Which occupied and virtual blocks of T1 and T2 matter: 7 electrons in 6 orbitals of the radical [NH]CC=O with its N–H5 bond stretched to 2.30 Å

The radical C₂H₄NO (SMILES [NH]CC=O, with its heavy atoms numbered from the left), with its N–H5 bond stretched from 1.02 to 2.30 Å. Bond lengths in Å: C2–H7 1.11. We keep 7 electrons in 6 localized ROHF/6-31G orbitals of the doublet, and freeze the other 24. Filled in the mean field: 1 = σ(N–H5), 2 = σ(C2–H7), 3 = sp(N). Half filled: 4 = p(N). Empty: 5 = σ*(N–H5), 6 = σ*(C2–H7).

H = Σ h_pq E_pq + ½ Σ (pq|rs)(E_pq E_rs − δ_qr E_ps), where E_pq = a_p†a_q + b_p†b_q, and a and b annihilate up and down electrons. Our bounds are for this finite model, defined by these rounded integrals, with h_pq = h_qp, (pq|rs) = (qp|rs) = (rs|pq) and all others zero. Repulsion integrals under 8 were replaced by their mean field. All energies are in millihartree.
h11 = −2362, h22 = −2642, h33 = −3373, h44 = −3029, h55 = −2467, h66 = −1762, h12 = −45, h13 = −69, h14 = 2, h15 = −637, h16 = −20, h23 = 13, h24 = −159, h25 = −29, h26 = −130, h34 = −19, h35 = −46, h36 = −7, h45 = 4, h46 = 104, h56 = −4
(11|11) = 419, (11|22) = 224, (11|33) = 398, (11|44) = 380, (11|55) = 440, (11|66) = 220, (22|22) = 653, (22|33) = 256, (22|44) = 303, (22|55) = 243, (22|66) = 615, (33|33) = 770, (33|44) = 636, (33|55) = 474, (33|66) = 254, (44|44) = 664, (44|55) = 450, (44|66) = 298, (55|55) = 492, (55|66) = 239, (66|66) = 626
(13|13) = 43, (14|14) = 15, (15|15) = 190, (24|24) = 21, (26|26) = 152, (34|34) = 105, (35|35) = 62, (45|45) = 20, (46|46) = 16
(11|13) = 20, (11|24) = 26, (11|25) = 9, (11|26) = 17, (11|35) = 23, (11|46) = −23, (22|12) = −8, (22|15) = 56, (22|16) = 10, (22|24) = −55, (22|25) = −21, (22|34) = 9, (22|36) = −10, (22|46) = 29, (22|56) = −8, (33|12) = 12, (33|13) = −9, (33|15) = 199, (33|24) = 58, (33|25) = 14, (33|26) = 29, (33|36) = 17, (33|46) = −56, (33|56) = −9, (44|12) = 11, (44|15) = 185, (44|24) = 58, (44|25) = 11, (44|26) = 30, (44|36) = 9, (44|46) = −52, (44|56) = −9, (55|13) = 13, (55|15) = 37, (55|24) = 34, (55|25) = 12, (55|26) = 25, (55|35) = 19, (55|46) = −32, (66|15) = 55, (66|16) = 11, (66|24) = −53, (66|25) = −19, (66|26) = −9, (66|36) = −8, (66|46) = 33, (66|56) = −8
(12|15) = 8, (13|35) = 51, (14|45) = 16, (15|24) = 21, (15|26) = 15, (15|46) = −19, (15|56) = −8, (23|34) = 12, (24|26) = 18, (24|46) = −15, (26|46) = −29, (26|56) = −9, (34|36) = −15

We want the energy E of the lowest doublet to within 0.15, using only some blocks of the three-index conditions. A block takes each factor from one class of the mean field's orbitals: occupied (o), {1,2,3}; singly occupied (s), {4}; virtual (v), {5,6}. The variational 2-RDM (two-electron reduced density matrix) lower bound, or bootstrap, is a semidefinite program. Its unknowns are the one- and two-body moments (expectation values), and it minimizes ⟨H⟩ under conditions that the true state meets. The moments that it finds, the minimizer, need not be those of any state. They can be taken real, and averaged over spin rotations. For an open shell, averaging over rotations makes the program smaller but the bound weaker. We start with the sum rules ⟨N⟩ = 7, ⟨E_pq N⟩ = 7⟨E_pq⟩ and ⟨S²⟩ = ¾, and with ⟨O†O⟩ ≥ 0 for every O that removes two electrons (the P condition), adds two (Q) or moves one (G). At each step we try further conditions, shortlist them, and from that list keep the cheapest that meets the target, or else the cheapest that gains at least nine tenths as much as the best. A new block can be a matrix of its own, or share one with other blocks, which adds the entries between them. If it joins the last matrix that we kept, we count only the rise in cost.

For orbital 1, say, α1 = a1†a1, β1 = b1†b1, α1′ = 1 − α1, n1 = E11, m1 = 2 − n1, q1 = n1 − 1, S1 is its spin, and z1, s1 and d1 project on zero, single and double occupation. A configuration lists the number of electrons in each orbital. The upper bound comes from a trial state, here the lowest doublet eigenvector, at −12131.763. Its main configurations, with their weights rounded down, are 222100 73.9%, 022120 16.1%, 122110 8.0%, 202102 0.60%, 121120 0.37%, 221110 0.17%. Numbers are computed in floating point unless they are called proved. Proved bounds are rounded outwards. Unproved energies and gains can be off by 1 in their last digit, as we round them so that they add up. Working uses the printed numbers, an expectation value given without working uses the unrounded moments, and a 0 may be a small number rounded.

Step 1. P, Q and G give −12138.264, which leaves a gap of 6.501. We show a few of the moments, rounded, in units of 10⁻⁴. We mostly pick ones that differ a lot from the trial state's, or that a test below depends on.
moment | meaning | trial state | minimizer
z1 | σ(N–H5) empty | 1637 | 1837
n5n6 | electrons in σ*(N–H5) times electrons in σ*(C2–H7) | 89 | 295
S1·S4 | spin correlation of σ(N–H5) and p(N) | −515 | −122
S1·S5 | spin correlation of σ(N–H5) and σ*(N–H5) | 180 | 39
S4·S5 | spin correlation of p(N) and σ*(N–H5) | −299 | 24
E51² | a pair from σ(N–H5) to σ*(N–H5) | −6976 | −7538
E62² | a pair from σ(C2–H7) to σ*(C2–H7) | −1783 | −1895
Against the trial state, the minimizer changes the terms of H that move no electrons by +9.59. Among the others, it saves most on moving a pair from σ(N–H5) to σ*(N–H5) (−10.69).

To find the numbered tests, we scan thousands of simple three-index inequalities at the minimizer, and pick a few that it breaks, favouring short ones with a large estimated gain.

Erdahl's T1 condition is ⟨O†O + OO†⟩ ≥ 0 for any sum O of products of three annihilators. The three-body terms cancel.
(1) This tests the amplitude for moving an electron from σ(N–H5) to σ*(N–H5) with the T1 operators u = a1b4a5, v = a1b1a4 and w = a4a5b5, writing (u,v) for ⟨u†v + vu†⟩.
(u,u) = ⟨α1β4α5 + α1′β4′α5′⟩ = ⟨¼ m1 + ¼ n5 − ¼ m1q4 − ¼ m1n5 + ¼ q4n5 − ⅓ S1·S4 + ⅓ S1·S5 − ⅓ S4·S5⟩ = ¼(3956) + ¼(4036) − ¼(−113) − ¼(7643) + ¼(−104) − ⅓(−122) + ⅓(39) − ⅓(24) ≈ 135
(v,v) = ⟨α1β1α4 + α1′β1′α4′⟩ = ⟨½ − ½ m1 + ½ q4 + z1 − ½ m1q4⟩ = 5000 − ½(3956) + ½(17) + 1837 − ½(−113) = 4924
(w,w) = ⟨α4α5β5 + α4′α5′β5′⟩ = ⟨½ − ½ q4 − ½ n5 + d5 + ½ q4n5⟩ = 5000 − ½(17) − ½(4036) + 1871 + ½(−104) = 4792.5
(u,v) = ⟨a5†b4†b1a4⟩ = ⟨⅙ E51 + ⅙ E51q4 + ⅓ E41E54⟩ = ⅙(285) + ⅙(3) + ⅓(−4121) ≈ −1326
(u,w) = ⟨−a4†b5†b4a1⟩ = ⟨−⅙ E51 − ⅙ E51q4 − ⅓ E41E54⟩ = −⅙(285) − ⅙(3) − ⅓(−4121) ≈ 1326
(v,w) = ⟨a5†b5†b1a1⟩ = ⟨½ E51²⟩ = ½(−7538) = −3769
For O = 6u + v − w, (O,O) = 36(135) + 4924 + 4792.5 + 12(−1326) − 12(1326) − 2(−3769) = −9709.5, which is impossible. The trial state gives 1046.

T2 is like T1, but for products of a creator followed by two annihilators.
(2) This tests the amplitude for moving an electron from σ(N–H5) to σ*(N–H5) with the T2 operators u = a4†a1a5, v = b4†a1b1 and w = b4†a5b5.
(u,u) = ⟨α1α4′α5 + α1′α4α5′⟩ = ⟨¼ m1 + ¼ n5 + ¼ m1q4 − ¼ m1n5 − ¼ q4n5 − ⅓ S1·S4 + ⅓ S1·S5 − ⅓ S4·S5⟩ = ¼(3956) + ¼(4036) + ¼(−113) − ¼(7643) − ¼(−104) − ⅓(−122) + ⅓(39) − ⅓(24) ≈ 131
(v,v) = ⟨α1β1β4′ + α1′β1′β4⟩ = ⟨½ − ½ m1 − ½ q4 + z1 + ½ m1q4⟩ = 5000 − ½(3956) − ½(17) + 1837 + ½(−113) = 4794
(w,w) = ⟨β4′α5β5 + β4α5′β5′⟩ = ⟨½ + ½ q4 − ½ n5 + d5 − ½ q4n5⟩ = 5000 + ½(17) − ½(4036) + 1871 − ½(−104) = 4913.5
(u,v) = ⟨a5†b4†b1a4⟩ = ⟨⅙ E51 + ⅙ E51q4 + ⅓ E41E54⟩ = ⅙(285) + ⅙(3) + ⅓(−4121) ≈ −1326
(u,w) = ⟨−a4†b5†b4a1⟩ = ⟨−⅙ E51 − ⅙ E51q4 − ⅓ E41E54⟩ = −⅙(285) − ⅙(3) − ⅓(−4121) ≈ 1326
(v,w) = ⟨a5†b5†b1a1⟩ = ⟨½ E51²⟩ = ½(−7538) = −3769
For O = 6u + v − w, (O,O) = 36(131) + 4794 + 4913.5 + 12(−1326) − 12(1326) − 2(−3769) = −9862.5, which is impossible. The trial state gives 1092.

A condition's cost is its number of Lagrange multipliers: one for an equation or inequality, and r(r + 1)/2 for each spin block with r rows, which makes 2034 for P, Q and G. Its least eigenvalue is that of its matrix at the current minimizer, in the moments' units, with a row for each distinct product of operators. Its gain is the rise in the bound when we add it and solve again.
condition | cost | least eigenvalue | gain
T1 on ooo | 37 | 7798 | 0.000
T1 on oos | 51 | 3937 | 0.000
T1 on oov | 192 | −44 | 0.238
T1 on oss | 6 | 16 | 0.000
T1 on osv | 99 | −27 | 0.194
T1 on ovv | 84 | −4.3 | 0.001
T1 on ssv | 3 | −36 | 0.031
T1 on svv | 11 | 3947 | 0.000
T1 on vvv | 3 | 7865 | 0.000
T2 on o†oo | 423 | −7.8 | 0.019
T2 on o†os | 216 | −29 | 0.127
T2 on o†ov | 837 | −8.7 | 0.045
T2 on o†ss | 6 | −40 | 0.031
T2 on o†sv | 99 | 3913 | 0.000
T2 on o†vv | 84 | 7786 | 0.000
T2 on s†oo | 51 | 3877 | 0.000
T2 on s†os | 27 | 4876 | 0.000
T2 on s†ov | 99 | −15 | 0.053
T2 on s†ss | 1 | 5009 | 0.000
T2 on s†sv | 13 | 4942 | 0.000
T2 on s†vv | 11 | 4016 | 0.000
T2 on v†oo | 192 | 7811 | 0.000
T2 on v†os | 99 | 3969 | 0.000
T2 on v†ov | 378 | −46 | 0.234
T2 on v†ss | 3 | 33 | 0.000
T2 on v†sv | 46 | −19 | 0.035
T2 on v†vv | 39 | −9.3 | 0.019
We keep T1 on oov, and the gap falls to 6.263.

Step 2.
moment | meaning | trial state | minimizer
m1n5 | holes in σ(N–H5) times electrons in σ*(N–H5) | 7430 | 7627
S1·S4 | spin correlation of σ(N–H5) and p(N) | −515 | −139
S4·S5 | spin correlation of p(N) and σ*(N–H5) | −299 | −6
E51² | a pair from σ(N–H5) to σ*(N–H5) | −6976 | −7520
E62² | a pair from σ(C2–H7) to σ*(C2–H7) | −1783 | −1898

(3) This tests the amplitude for moving an electron from σ(N–H5) to σ*(N–H5) with the T1 operators u = a1b4a5, v = a1b1a4 and w = b1a4a5.
(u,u) = ⟨α1β4α5 + α1′β4′α5′⟩ = ⟨¼ m1 + ¼ n5 − ¼ m1q4 − ¼ m1n5 + ¼ q4n5 − ⅓ S1·S4 + ⅓ S1·S5 − ⅓ S4·S5⟩ = 156
(v,v) = ⟨α1β1α4 + α1′β1′α4′⟩ = ⟨½ − ½ m1 + ½ q4 + z1 − ½ m1q4⟩ = 4842
(w,w) = ⟨β1α4α5 + β1′α4′α5′⟩ = ⟨¼ m1 + ¼ n5 − ¼ m1q4 − ¼ m1n5 + ¼ q4n5 − ⅓ S1·S4 − ⅓ S1·S5 + ⅓ S4·S5⟩ = 125
(u,v) = ⟨a5†b4†b1a4⟩ = ⟨⅙ E51 + ⅙ E51q4 + ⅓ E41E54⟩ = −1349
(u,w) = ⟨−a1†b4†b1a4⟩ = ⟨⅔ S1·S4⟩ = −92
(v,w) = ⟨−a5†a1β1′ + a5†a1α4⟩ = ⟨⅙ E51 − ½ E51m1 + ⅙ E51q4 − ⅙ E41E54⟩ = 889
For O = 3u + v − w, (O,O) = 9(156) + 4842 + 125 + 6(−1349) − 6(−92) − 2(889) = −2949, which is impossible. The trial state gives 1220.

(4) This tests the amplitude for moving an electron from σ(N–H5) to σ*(N–H5) with the T2 operators u = E41a5, v = E41a1 and w = E45a5.
(u,u) = ⟨½ m1 + ½ n5 + ½ m1q4 − ½ m1n5 − ½ q4n5 − 2 S1·S4⟩ = 457
(v,v) = ⟨½ − ½ m1 − ½ q4 + z1 + ½ m1q4⟩ = 4850
(w,w) = ⟨½ + ½ q4 − ½ n5 + d5 − ½ q4n5⟩ = 4840
(u,v) = ⟨−½ E51m1 − ½ E51q4 − ½ E41E54⟩ = 2239
(u,w) = ⟨½ E51n5 + ½ E41E54⟩ = −2224
(v,w) = ⟨½ E51²⟩ = −3760
For O = 4u − v + w, (O,O) = 16(457) + 4850 + 4840 − 8(2239) + 8(−2224) − 2(−3760) = −11182, which is impossible. The trial state gives 1501.

From here on we list a block on its own only if its least eigenvalue is negative, and among the six lowest for single blocks. We try only a few shared matrices: up to five that add a block to the last matrix that we kept and, from step 3, up to two that pair new blocks of the other type, T1 or T2. Where there are more to choose from, we compare their least eigenvalues, and favour low ones. We solve with 31 conditions, and list 11.
condition | cost | least eigenvalue | gain
T1 on osv | 99 | −25 | 0.153
T2 on o†os | 216 | −25 | 0.091
T2 on o†ov | 837 | −7.9 | 0.028
T2 on s†ov | 99 | −14 | 0.038
T2 on v†ov | 378 | −5.2 | 0.017
T2 on v†sv | 46 | −17 | 0.022
T1 on oov and oss in one matrix | 60 | −4.2 | 0.006
T1 on oov and osv in one matrix | 351 | −33 | 0.346
T1 on oov and ovv in one matrix | 318 | −18 | 0.129
T1 on oov and svv in one matrix | 89 | −3.6 | 0.035
T1 on oov and vvv in one matrix | 39 | −1.5 | 0.001
The last addition has cut the gain of T2 on v†ov from 0.234 to 0.017. We keep T1 on oov and osv in one matrix, and the gap falls to 5.917.

Step 3.
moment | meaning | trial state | minimizer
m1n5 | holes in σ(N–H5) times electrons in σ*(N–H5) | 7430 | 7636
S1·S4 | spin correlation of σ(N–H5) and p(N) | −515 | −157
S4·S5 | spin correlation of p(N) and σ*(N–H5) | −299 | −51
E51² | a pair from σ(N–H5) to σ*(N–H5) | −6976 | −7516
E62² | a pair from σ(C2–H7) to σ*(C2–H7) | −1783 | −1877

(5) This tests the amplitude for moving an electron from σ(N–H5) to σ*(N–H5) with the T2 operators u = E45a1, v = E41a1 and w = E45a5.
(u,u) = ⟨½ m1 + ½ n5 + ½ m1q4 − ½ m1n5 − ½ q4n5 − 2 S4·S5⟩ = 283
(v,v) = ⟨½ − ½ m1 − ½ q4 + z1 + ½ m1q4⟩ = 4864
(w,w) = ⟨½ + ½ q4 − ½ n5 + d5 − ½ q4n5⟩ = 4809
(u,v) = ⟨½ E51 − ½ E51m1 + ½ E41E54⟩ = −1841
(u,w) = ⟨−½ E51 + ½ E51n5 − ½ E51q4 − ½ E41E54⟩ = 1856
(v,w) = ⟨½ E51²⟩ = −3758
For O = 4u + v − w, (O,O) = 16(283) + 4864 + 4809 + 8(−1841) − 8(1856) − 2(−3758) = −7859, which is impossible. The trial state gives 1048.

(6) This tests the amplitude for moving an electron from σ(N–H5) to σ*(N–H5) with the T2 operators u = a4†a1a5, v = b4†a1b1 and w = b6†a1b5.
(u,u) = ⟨α1α4′α5 + α1′α4α5′⟩ = ⟨¼ m1 + ¼ n5 + ¼ m1q4 − ¼ m1n5 − ¼ q4n5 − ⅓ S1·S4 + ⅓ S1·S5 − ⅓ S4·S5⟩ = 174
(v,v) = ⟨α1β1β4′ + α1′β1′β4⟩ = ⟨½ − ½ m1 − ½ q4 + z1 + ½ m1q4⟩ = 4864
(w,w) = ⟨α1β5β6′ + α1′β5′β6⟩ = ⟨½ n5 − ¼ m1n5 + ¼ m1n6 − ¼ n5n6 − ⅓ S1·S5 + ⅓ S1·S6 − ⅓ S5·S6⟩ = 102
(u,v) = ⟨a5†b4†b1a4⟩ = ⟨⅙ E51 + ⅙ E51q4 + ⅓ E41E54⟩ = −1371
(u,w) = ⟨a5†b6†b5a4⟩ = ⟨⅙ E64n5 + ⅓ E54E65⟩ = −50
(v,w) = ⟨b4†b5†b6b1⟩ = ⟨⅙ E41E56 − ⅙ E51E46⟩ = 51
For O = 7u + 2v + w, (O,O) = 49(174) + 4(4864) + 102 + 28(−1371) + 14(−50) + 4(51) = −10800, which is impossible. The trial state gives 4803.

We solve with 32 conditions, and list 13.
condition | cost | least eigenvalue | gain
T1 on oss | 6 | −12 | 0.016
T1 on ovv | 84 | −13 | 0.078
T2 on o†oo | 423 | −5.5 | 0.009
T2 on o†ov | 837 | −11 | 0.052
T2 on v†ss | 3 | −17 | 0.014
T2 on v†vv | 39 | −12 | 0.026
T1 on oov, osv and oos in one matrix | 357 | −335 | 2.051
T1 on oov, osv and oss in one matrix | 96 | −34 | 0.168
T1 on oov, osv and ovv in one matrix | 480 | −38 | 0.648
T1 on oov, osv and ssv in one matrix | 63 | −7.4 | 0.013
T1 on oov, osv and svv in one matrix | 143 | −327 | 1.940
T2 on v†ss and v†sv in one matrix | 65 | −44 | 0.062
T2 on o†os and v†ss in one matrix | 255 | −34 | 0.084
We keep T1 on oov, osv and svv in one matrix, and the gap falls to 3.977.

Step 4.
moment | meaning | trial state | minimizer
q4 | excess electrons in p(N) | 0 | −1
m2n5 | holes in σ(C2–H7) times electrons in σ*(N–H5) | 86 | 257
q4n5 | excess electrons in p(N) times electrons in σ*(N–H5) | 0 | 105
E51 | an electron from σ(N–H5) to σ*(N–H5) | 310 | 291
E62² | a pair from σ(C2–H7) to σ*(C2–H7) | −1783 | −1893
Against the trial state, the minimizer changes the terms of H that move no electrons by +1.99. Among the others, it saves most on moving a pair from σ(C2–H7) to σ*(C2–H7) (−1.68), then an electron from σ(N–H5) to σ*(N–H5) (−1.53), then two electrons from σ(N–H5) and σ(C2–H7) to p(N) and σ*(N–H5) (−1.49).

(7) This tests a diagonal element of T2 on p(N) and σ*(N–H5), with u = b5†a4b4.
(u,u) = ⟨α4β4β5′ + α4′β4′β5⟩ = ⟨½ + ½ q4 − ½ s4 − ½ q4n5⟩ = 5000 + ½(−1) − ½(9979) − ½(105) = −42.5, which is impossible. The trial state gives 8.

We solve with 31 conditions, and list 13.
condition | cost | least eigenvalue | gain
T1 on oss | 6 | −34 | 0.097
T1 on ovv | 84 | −28 | 0.158
T2 on o†os | 216 | −6.3 | 0.038
T2 on o†ov | 837 | −17 | 0.134
T2 on v†ov | 378 | −2.8 | 0.001
T2 on v†ss | 3 | −43 | 0.114
T1 on oov, osv, svv and oos in one matrix | 396 | −114 | 0.989
T1 on oov, osv, svv and oss in one matrix | 108 | −95 | 0.587
T1 on oov, osv, svv and ovv in one matrix | 531 | −58 | 1.011
T1 on oov, osv, svv and ssv in one matrix | 71 | −14 | 0.042
T1 on oov, osv, svv and vvv in one matrix | 71 | −6.5 | 0.013
T2 on v†ss and v†sv in one matrix | 65 | −79 | 0.276
T2 on o†os and v†ss in one matrix | 255 | −56 | 0.229
The last addition has raised the gain of T1 on oss from 0.016 to 0.097. We keep T1 on oov, osv, svv and oos in one matrix, and the gap falls to 2.988.

Step 5.
moment | meaning | trial state | minimizer
m2n5 | holes in σ(C2–H7) times electrons in σ*(N–H5) | 86 | 251
q4n5 | excess electrons in p(N) times electrons in σ*(N–H5) | 0 | 106
E62² | a pair from σ(C2–H7) to σ*(C2–H7) | −1783 | −1888
E64n5 | an electron from p(N) to σ*(C2–H7), times electrons in σ*(N–H5) | 74 | 503
E51E42 | electrons from σ(N–H5) to σ*(N–H5) and from σ(C2–H7) to p(N) | −170 | −561

(8) This tests the amplitude for moving an electron from p(N) to σ*(C2–H7) with the T2 operators u = E54a4, v = E54a6 and w = E56a4.
(u,u) = ⟨½ + ½ q4 − ½ s4 − ½ q4n5⟩ = −43, which is already impossible
(v,v) = ⟨½ n5 + ½ n6 − ½ q4n5 + ½ q4n6 − ½ n5n6 − 2 S4·S5⟩ = 2658
(w,w) = ⟨½ n5 + ½ n6 − ½ q4n5 + ½ q4n6 − ½ n5n6 − 2 S5·S6⟩ = 2060
(u,v) = ⟨½ E64 − ½ E64m4 − ½ E64n5 − ½ E54E65⟩ = −76
(u,w) = ⟨½ E64 − ½ E64m4 + ½ E54E65⟩ = −165
(v,w) = ⟨−¼ n5 − ¼ n6 + ¼ q4n5 − ¼ q4n6 + ¼ n5n6 + S4·S5 − S4·S6 + S5·S6⟩ = −1327
For O = 11u + v + w, (O,O) = 121(−43) + 2658 + 2060 + 22(−76) + 22(−165) + 2(−1327) = −8441, which is impossible. The trial state gives 2654.

We solve with 30 conditions, and list 13.
condition | cost | least eigenvalue | gain
T1 on oss | 6 | −35 | 0.119
T1 on ovv | 84 | −24 | 0.163
T2 on o†oo | 423 | −0.42 | 0.000
T2 on o†os | 216 | −6.4 | 0.040
T2 on o†ov | 837 | −15 | 0.126
T2 on v†ss | 3 | −43 | 0.120
T1 on oov, osv, svv, oos and ooo in one matrix | 397 | −5.2 | 0.067
T1 on oov, osv, svv, oos and oss in one matrix | 135 | −101 | 0.593
T1 on oov, osv, svv, oos and ovv in one matrix | 648 | −55 | 1.104
T1 on oov, osv, svv, oos and ssv in one matrix | 89 | −15 | 0.037
T1 on oov, osv, svv, oos and vvv in one matrix | 89 | −13 | 0.021
T2 on v†ss and v†sv in one matrix | 65 | −77 | 0.247
T2 on o†os and v†ss in one matrix | 255 | −58 | 0.241
We keep T1 on oov, osv, svv, oos and ovv in one matrix, and the gap falls to 1.884.

Step 6.
moment | meaning | trial state | minimizer
m3 | holes in sp(N) | 78 | 113
m2m3 | holes in σ(C2–H7) times holes in sp(N) | 2 | 63
m3n6 | holes in sp(N) times electrons in σ*(C2–H7) | 4 | 72
E53² | a pair from sp(N) to σ*(N–H5) | −530 | −745
E51E42 | electrons from σ(N–H5) to σ*(N–H5) and from σ(C2–H7) to p(N) | −170 | −349

We solve with 28 conditions, and list 7.
condition | cost | least eigenvalue | gain
T2 on o†os | 216 | −9.4 | 0.069
T1 on oov, osv, svv, oos, ovv and ooo in one matrix | 496 | −16 | 0.281
T1 on oov, osv, svv, oos, ovv and oss in one matrix | 171 | −18 | 0.177
T1 on oov, osv, svv, oos, ovv and ssv in one matrix | 113 | −17 | 0.124
T1 on oov, osv, svv, oos, ovv and vvv in one matrix | 113 | −6.4 | 0.040
T2 on o†oo and o†os in one matrix | 1206 | −14 | 0.127
T2 on o†os and v†ov in one matrix | 1134 | −13 | 0.117
The last addition has raised the gain of T2 on o†os from 0.040 to 0.069. We keep T1 on oov, osv, svv, oos, ovv and ooo in one matrix, and the gap falls to 1.603.

Step 7.
moment | meaning | trial state | minimizer
m3 | holes in sp(N) | 78 | 108
m1q4 | holes in σ(N–H5) times excess electrons in p(N) | 2 | −8
m3n6 | holes in sp(N) times electrons in σ*(C2–H7) | 4 | 42
E53² | a pair from sp(N) to σ*(N–H5) | −530 | −671
E14E64 | electrons from p(N) to σ(N–H5) and from p(N) to σ*(C2–H7) | 0 | −10
Against the trial state, the minimizer changes the terms of H that move no electrons by +1.44. Among the others, it saves most on moving a pair from sp(N) to σ*(N–H5) (−0.88), then two electrons from σ(N–H5) and p(N) to σ*(N–H5) and σ*(C2–H7) (−0.70), then two electrons from σ(N–H5) and σ(C2–H7) to p(N) and σ*(N–H5) (−0.64).

T2′ extends T2 by letting each of its two squares add its own single annihilators, on any of the same orbitals, to O.
(9) This tests the amplitude for moving two electrons from p(N) to σ(N–H5) and σ*(C2–H7) with the T2′ operators u = E14a4, v = q4a1 and w = q4a6.
(u,u) = ⟨½ − ½ q4 − ½ s4 + ½ m1q4⟩ = 5000 − ½(5) − ½(9985) + ½(−8) = 1
(v,v) = ⟨1 − s4⟩ = 10000 − 9985 = 15
(w,w) = ⟨1 − s4⟩ = 10000 − 9985 = 15
(u,v) = ⟨−E41²⟩ = −9
(u,w) = ⟨−E14E64⟩ = 10
(v,w) = 0
For O = 3u + v − w, (O,O) = 9(1) + 15 + 15 + 6(−9) − 6(10) − 2(0) = −75, which is impossible. The trial state gives 105.

We solve with 26 conditions, and list 6.
condition | cost | least eigenvalue | gain
T2 on o†os | 216 | −8.9 | 0.071
T1 on oov, osv, svv, oos, ovv, ooo and oss in one matrix | 195 | −14 | 0.148
T1 on oov, osv, svv, oos, ovv, ooo and ssv in one matrix | 129 | −16 | 0.198
T1 on oov, osv, svv, oos, ovv, ooo and vvv in one matrix | 129 | −9.9 | 0.045
T2 on o†os and v†ov in one matrix | 1134 | −11 | 0.096
T2 on o†oo and o†os in one matrix | 1206 | −11 | 0.097
We keep T1 on oov, osv, svv, oos, ovv, ooo and ssv in one matrix, and the gap falls to 1.405.

We stop here, at our limit of seven steps.

These seven additions cost 2355, and fall short of the target. For comparison, P, Q and G would leave 1.248 with all of T1 at a cost of 2695, or 0.135 with all of T2′ at a cost of 30201.

For the member of the multiplet with Sz = S, which S₊ annihilates, instead of the average over rotations, P, Q and G alone would cost 5772 and leave an energy gap of 1.403.

For the conditions that we kept, the Lagrange multipliers write H as a constant plus terms with nonnegative expectation values (a sum-of-squares certificate, too long to print). Rounding them and the trial state, checking in exact arithmetic and rounding the result outwards proves −12133.168 ≤ E ≤ −12131.763.
Evaluating the certificate in the trial state shows where the remaining gap is, rounded so as to add up: 0.014 in P, 0.315 in Q, 0.334 in G and 0.742 in T1 on oov, osv, svv, oos, ovv, ooo and ssv in one matrix.